Two-electron density-matrix bounds for acetaldehyde oxide (CH₃CHOO), (12e, 11o)

The model geometry is Cs, with these bond lengths in Å: C1–C2 1.47; C2–O1 1.26; O1–O2 1.32; C1–H1, C1–H2 1.10; C1–H3 1.09; C2–H4 1.09. Angles: O1–C2–C1 120°, O2–O1–C2 118°, H4–C2–C1 126°, H3–C1–C2 112°, H1–C1–C2 109°. Dihedrals: H1–C1–C2–O1 57°, O2–O1–C2–C1 0°, O1–C2–C1–H3 180°, H4–C2–C1–H3 0°. H is the Coulomb Hamiltonian of 12 electrons in the 11 natural orbitals of a ¹A′ CASSCF/cc-pVDZ solution, with 10 inner orbitals (10 a′) kept full. This finite model is defined by its integrals in double precision, and its lower bounds say nothing about the continuum.

Orbitals (Cs labels; main atomic weights):
1 (a′): σ(C1–H1, C1–H2); H1/H2 1s 43%, C1 2p 36%
2 (a″): σ(C1–H1, C1–H2); C1 2p 50%, H1/H2 1s 37%
3 (a′): σ(C2–O1); O1 2p 60%, C2 2p 25%
4 (a″): π(O1–O2); O1 2p 46%, O2 2p 44%
5 (a′): σ(O1–O2); O1 2p 50%, O2 2p 42%
6 (a″): mixed; C2 2p 40%, O2 2p 36%
7 (a″): π*(C2–O1, O1–O2); C2 2p 52%, O1 2p 28%
8 (a′): σ*(O1–O2); O2 2p 53%, O1 2p 26%
9 (a′): σ*(C2–O1); C2 2p 34%, O1 2p 22%, C2 2s 20%, non-valence 10%
10 (a″): σ*(C1–H1, C1–H2); H1/H2 1s 53%, C1 2p 40%
11 (a′): σ*(C1–H1, C1–H2); H1/H2 1s 51%, C1 2s 24%

The determinant Φ with occupations |22222200000⟩ lies at −227.6087 hartree. E is H's lowest singlet eigenvalue, in millihartree (mEh) from there, and −E will be called the correlation energy. How closely does each positivity condition bound E, and what does it forbid?

Energy bounds are rounded outwards (lower ones down, upper ones up). The gaps and percentages that follow come from the printed numbers, and are rounded down where marked ≥.

⟨H⟩ is linear in the one- and two-electron density matrices (the moments), so its minimum under conditions that every state obeys is a lower bound, here certified in interval arithmetic. The minimizing moments are called the optimum. With annihilators a, occupations n = a†a and their total N, ⟨B†B⟩ ≥ 0 for any linear combination B of monomials aa (D), a†a† (Q) or a†a (G). For aaa (T1) or a†aa (T2), the three-electron terms cancel in ⟨B†B + BB†⟩ ≥ 0. The moments are spin-invariant, and obey the sum rules ⟨X(N − 12)⟩ = ⟨XS_z⟩ = 0 for X = 1 or a†a. So the 12 electrons form 21 singlet and 45 triplet pairs, and the 10 holes 15 and 30. The 1,957 distinct moments fill blocks of these sizes.
operators | A′ | A″
D, Q, spin 0 | 36 | 30
D, Q, spin 1 | 25 | 30
G, spin 0 | 61 | 60
G, spin 1 | 61 | 60
T1, spin 1/2 | 220 | 220
T1, spin 3/2 | 80 | 85
T2, spin 1/2 | 666 | 665
T2, spin 3/2 | 300 | 305

H couples Φ by V = 148 mEh to a function with occupations |22222020000⟩ that lies Δ = 548 above it, so those two alone reach about Δ/2 − √(V² + Δ²/4) = −37. Full CI (30,592 ¹A′ functions) gives a state Ψ with the leading weights |22222200000⟩ 0.887, |22222020000⟩ 0.042, |22211211000⟩ 0.014, |22220202000⟩ 0.010, |11222200011⟩ 0.0059, |22122110100⟩ 0.0059 and occupations 1.983, 1.980, 1.978, 1.972, 1.953, 1.899, 0.127, 0.048, 0.023, 0.019, 0.019. Ψ proves E ≤ −180.759 and is numerically exact, so a lower bound's gap to that is its own slack. Among cheaper upper bounds, CISD (256 functions) gives −164.6, CISDT (1,756 functions) gives −169.4 and CISDTQ (6,814 functions) gives −180.10.

In the ladder, Pauli caps each spin orbital at one electron. An eigenvalue is the least value of a condition's mean square over B with coefficients of norm 1, and the last column has those below −10⁻⁵ of the next two conditions, at each optimum.
conditions | E ≥ | gap | gap over −E | seconds | eigenvalues
D | −12943 | 12762.241 | 7060% | 4.7 | Q −5.0, G −30
D+Pauli | −9728 | 9547.241 | 5282% | 4.7 | Q −1.0, G −9.3
DQ | −2738 | 2557.241 | 1415% | 6.3 | G −4.0, T1 −0.50
DG | −214.6 | 33.841 | 19% | 7.5 | Q −0.073, T1 −0.072
DQG | −197.50 | 16.741 | 9.3% | 7.9 | T1 −0.0072, T2 −0.015
DQG+T1 | −187.81 | 7.051 | 3.9% | 20 | T2 −0.0044
DQG+T2 | −181.972 | 1.213 | 0.67% | 240 | –
DQG+T1+T2 | −181.972 | 1.213 | 0.67% | 246 | –

D alone lets orbital 1 [σ(C1–H1, C1–H2)] hold 5.81 electrons, and Pauli closes 25% of the D gap.

The D+Pauli optimum violates Q, for example on orbital 1 [σ(C1–H1, C1–H2)]. For B = a†₁↑a†₁↓, B†B = (1−n₁↑)(1−n₁↓) = 1 − n₁↑ − n₁↓ + n₁↑n₁↓ has the mean 0.005 in Ψ, but −0.961 in that optimum. In all, Q closes 73% of the D+Pauli gap. Imposing this inequality alone gives E ≥ −9207, or 7.5% of the gain from Q.

The DQ optimum violates G, for example on orbitals 2 [σ(C1–H1, C1–H2)], 3 [σ(C2–O1)] and 10 [σ*(C1–H1, C1–H2)]. Take B₁ = a†₁₀↑a₃↓ and B₂ = a†₂↑a₃↓.
rounded mean of | Ψ | DQ
B₁†B₁ = n₃↓(1−n₁₀↑) = n₃↓ − n₃↓n₁₀↑ | 0.980 | −0.070
B₂†B₂ = (1−n₂↑)n₃↓ = n₃↓ − n₂↑n₃↓ | 0.010 | −0.171
B₁†B₂ = −n₃↓a†₂↑a₁₀↑ | 0.000 | −0.544
The last column's −0.171 for B₂ is already impossible, and the cross term makes it worse. For B = B₁ + B₂, ⟨B†B⟩ = −0.070 − 0.171 − 2×0.544 = −1.329, against 0.990 in Ψ. In all, G closes 99.3% of the DQ gap. Imposing this 2×2 block alone gains next to nothing. All of G on these 3 orbitals gains next to nothing.

The DG optimum violates Q, for example on orbitals 4 [π(O1–O2)], 6 [mixed] and 7 [π*(C2–O1, O1–O2)]. Take B₁ = a†₇↑a†₇↓, B₂ = a†₆↑a†₆↓ and B₃ = a†₄↑a†₄↓.
rounded mean of | Ψ | DG
B₁†B₁ = (1−n₇↑)(1−n₇↓) = 1 − n₇↑ − n₇↓ + n₇↑n₇↓ | 0.923 | 0.896
B₂†B₂ = (1−n₆↑)(1−n₆↓) = 1 − n₆↑ − n₆↓ + n₆↑n₆↓ | 0.045 | 0.057
B₃†B₃ = (1−n₄↑)(1−n₄↓) = 1 − n₄↑ − n₄↓ + n₄↑n₄↓ | 0.003 | 0.015
B₁†B₂ = a₇↓a₇↑a†₆↑a†₆↓ = a†₆↑a†₆↓a₇↓a₇↑ | −0.201 | −0.230
B₁†B₃ = a₇↓a₇↑a†₄↑a†₄↓ = a†₄↑a†₄↓a₇↓a₇↑ | −0.050 | −0.105
B₂†B₃ = a₆↓a₆↑a†₄↑a†₄↓ = a†₄↑a†₄↓a₆↓a₆↑ | 0.011 | −0.025
For B = B₁ + 2B₂ + 2B₃, the last column gives ⟨B†B⟩ = 0.896 + 4×0.057 + 4×0.015 − 4×0.230 − 4×0.105 − 8×0.025 = −0.356, against 0.199 in Ψ. In all, Q closes 51% of the DG gap. Imposing this 3×3 block alone gives E ≥ −212.6, or 12% of the gain from Q. All of Q on these 3 orbitals gives E ≥ −211.2, or 20% of that gain.

The DQG optimum violates T1, for example on orbitals 4 [π(O1–O2)], 6 [mixed] and 7 [π*(C2–O1, O1–O2)]. Take B₁ = a₆↓a₆↑a₄↑ and B₂ = a₇↓a₇↑a₄↑ (braces are anticommutators).
rounded mean of | Ψ | DQG
{B₁†, B₁} = n₄↑n₆↑n₆↓ + (1−n₄↑)(1−n₆↑)(1−n₆↓) = 1 − n₄↑ − n₆↑ − n₆↓ + n₄↑n₆↑ + n₄↑n₆↓ + n₆↑n₆↓ | 0.9308 | 0.9256
{B₂†, B₂} = n₄↑n₇↑n₇↓ + (1−n₄↑)(1−n₇↑)(1−n₇↓) | 0.0473 | 0.0472
{B₁†, B₂} = [n₄↑ + (1−n₄↑)]a†₆↑a†₆↓a₇↓a₇↑ = a†₆↑a†₆↓a₇↓a₇↑ | −0.2009 | −0.2154
In the last column the cross term's size exceeds the Cauchy–Schwarz limit √(0.9256×0.0472) = 0.2090. For B = B₁ + 4B₂, ⟨B†B + BB†⟩ = 0.9256 + 16×0.0472 − 8×0.2154 = −0.0424, against 0.0804 in Ψ. In all, T1 closes 58% of the DQG gap. Imposing this 2×2 block alone gives E ≥ −197.46, or 0.4% of the gain from T1. All of T1 on these 3 orbitals gives E ≥ −197.41, or 0.9% of that gain.

The DQG optimum violates T2, for example on orbitals 5 [σ(O1–O2)], 7 [π*(C2–O1, O1–O2)] and 8 [σ*(O1–O2)]. For B = a†₇↓a₈↑a₅↑, {B†, B} = n₅↑(1−n₇↓)n₈↑ + (1−n₅↑)n₇↓(1−n₈↑) = n₇↓ − n₅↑n₇↓ + n₅↑n₈↑ − n₇↓n₈↑ has the mean 0.002 in Ψ, but −0.002 in that optimum. In all, T2 closes 93% of the DQG gap. Imposing this inequality alone gives E ≥ −197.43, or 0.5% of the gain from T2. All of T2 on these 3 orbitals gives E ≥ −197.25, or 1.6% of that gain.

The DQG+T1 optimum violates T2, for example on orbitals 3 [σ(C2–O1)], 5 [σ(O1–O2)], 7 [π*(C2–O1, O1–O2)], 8 [σ*(O1–O2)] and 9 [σ*(C2–O1)]. Take B₁ = a†₅↓a₇↑a₅↑, B₂ = a†₈↓a₈↑a₇↑, B₃ = a†₃↓a₇↑a₃↑ and B₄ = a†₉↓a₉↑a₇↑.
rounded mean of | Ψ | DQG+T1
{B₁†, B₁} = n₅↑(1−n₅↓)n₇↑ + (1−n₅↑)n₅↓(1−n₇↑) = n₅↓ − n₅↑n₅↓ + n₅↑n₇↑ − n₅↓n₇↑ | 0.01304 | 0.01496
{B₂†, B₂} = n₇↑n₈↑(1−n₈↓) + (1−n₇↑)(1−n₈↑)n₈↓ | 0.00911 | 0.00915
{B₃†, B₃} = n₃↑(1−n₃↓)n₇↑ + (1−n₃↑)n₃↓(1−n₇↑) | 0.00734 | 0.00802
{B₄†, B₄} = n₇↑n₉↑(1−n₉↓) + (1−n₇↑)(1−n₉↑)n₉↓ | 0.00439 | 0.00416
{B₁†, B₂} = −[n₇↑ + (1−n₇↑)]a†₅↑a†₈↓a₈↑a₅↓ = −a†₅↑a†₈↓a₈↑a₅↓ | 0.00994 | 0.01089
{B₁†, B₃} = [n₇↑ + (1−n₇↑)]a†₃↓a†₅↑a₅↓a₃↑ = a†₃↓a†₅↑a₅↓a₃↑ | −0.00086 | −0.00133
{B₁†, B₄} = −[n₇↑ + (1−n₇↑)]a†₅↑a†₉↓a₉↑a₅↓ = −a†₅↑a†₉↓a₉↑a₅↓ | 0.00015 | −0.00009
{B₂†, B₃} = −[n₇↑ + (1−n₇↑)]a†₃↓a†₈↑a₈↓a₃↑ = −a†₃↓a†₈↑a₈↓a₃↑ | −0.00010 | −0.00040
{B₂†, B₄} = [n₇↑ + (1−n₇↑)]a†₈↑a†₉↓a₉↑a₈↓ = a†₈↑a†₉↓a₉↑a₈↓ | −0.00076 | −0.00117
{B₃†, B₄} = −[n₇↑ + (1−n₇↑)]a†₃↑a†₉↓a₉↑a₃↓ = −a†₃↑a†₉↓a₉↑a₃↓ | 0.00442 | 0.00474
For B = 3B₁ − 4B₂ + 3B₃ − 4B₄, the last column gives ⟨B†B + BB†⟩ = 9×0.01496 + 16×0.00915 + 9×0.00802 + 16×0.00416 − 24×0.01089 − 18×0.00133 + 24×0.00009 + 24×0.00040 − 32×0.00117 − 24×0.00474 = −0.00496, against 0.01378 in Ψ. In all, T2 closes 83% of the DQG+T1 gap. Imposing this 4×4 block alone gains next to nothing. All of T2 on these 5 orbitals gives E ≥ −187.69, or 2.1% of the gain from T2.

The optima's moments, here and above, are uncertified. In this selection, n with no arrow counts both spins, and S is an orbital's spin.
rounded mean of | Ψ | DQG+T1+T2 | DQG+T1 | DQG | DQ
n₁ | 1.983 | 1.982 | 1.982 | 1.981 | 1.276
n₂ | 1.980 | 1.980 | 1.978 | 1.977 | 1.213
n₃ | 1.978 | 1.977 | 1.976 | 1.974 | 1.001
n₄ | 1.972 | 1.971 | 1.968 | 1.964 | 1.010
n₅ | 1.953 | 1.951 | 1.949 | 1.946 | 1.001
n₆ | 1.899 | 1.897 | 1.891 | 1.884 | 1.296
n₇ | 0.127 | 0.130 | 0.137 | 0.148 | 1.186
n₈ | 0.048 | 0.050 | 0.055 | 0.057 | 1.000
n₉ | 0.023 | 0.023 | 0.025 | 0.027 | 1.000
n₁₀ | 0.019 | 0.019 | 0.020 | 0.023 | 1.001
n₁₁ | 0.019 | 0.019 | 0.019 | 0.019 | 1.015
a†₇↑a†₇↓a₆↓a₆↑ | −0.201 | −0.201 | −0.207 | −0.215 | −0.001
a†₈↑a†₈↓a₅↓a₅↑ | −0.104 | −0.106 | −0.109 | −0.111 | 0.000
a†₉↑a†₉↓a₃↓a₃↑ | −0.063 | −0.064 | −0.064 | −0.071 | 0.001
S₅·S₈ | −0.015 | −0.014 | −0.016 | −0.017 | 0.000
S₄·S₇ | −0.012 | −0.012 | −0.012 | −0.011 | −0.001

So −181.972 ≤ E ≤ −180.759. CISD provably holds at least 164.6/197.50 ≥ 83.3% of the correlation energy by DQG, and 164.6/181.972 ≥ 90.4% by DQG+T1+T2.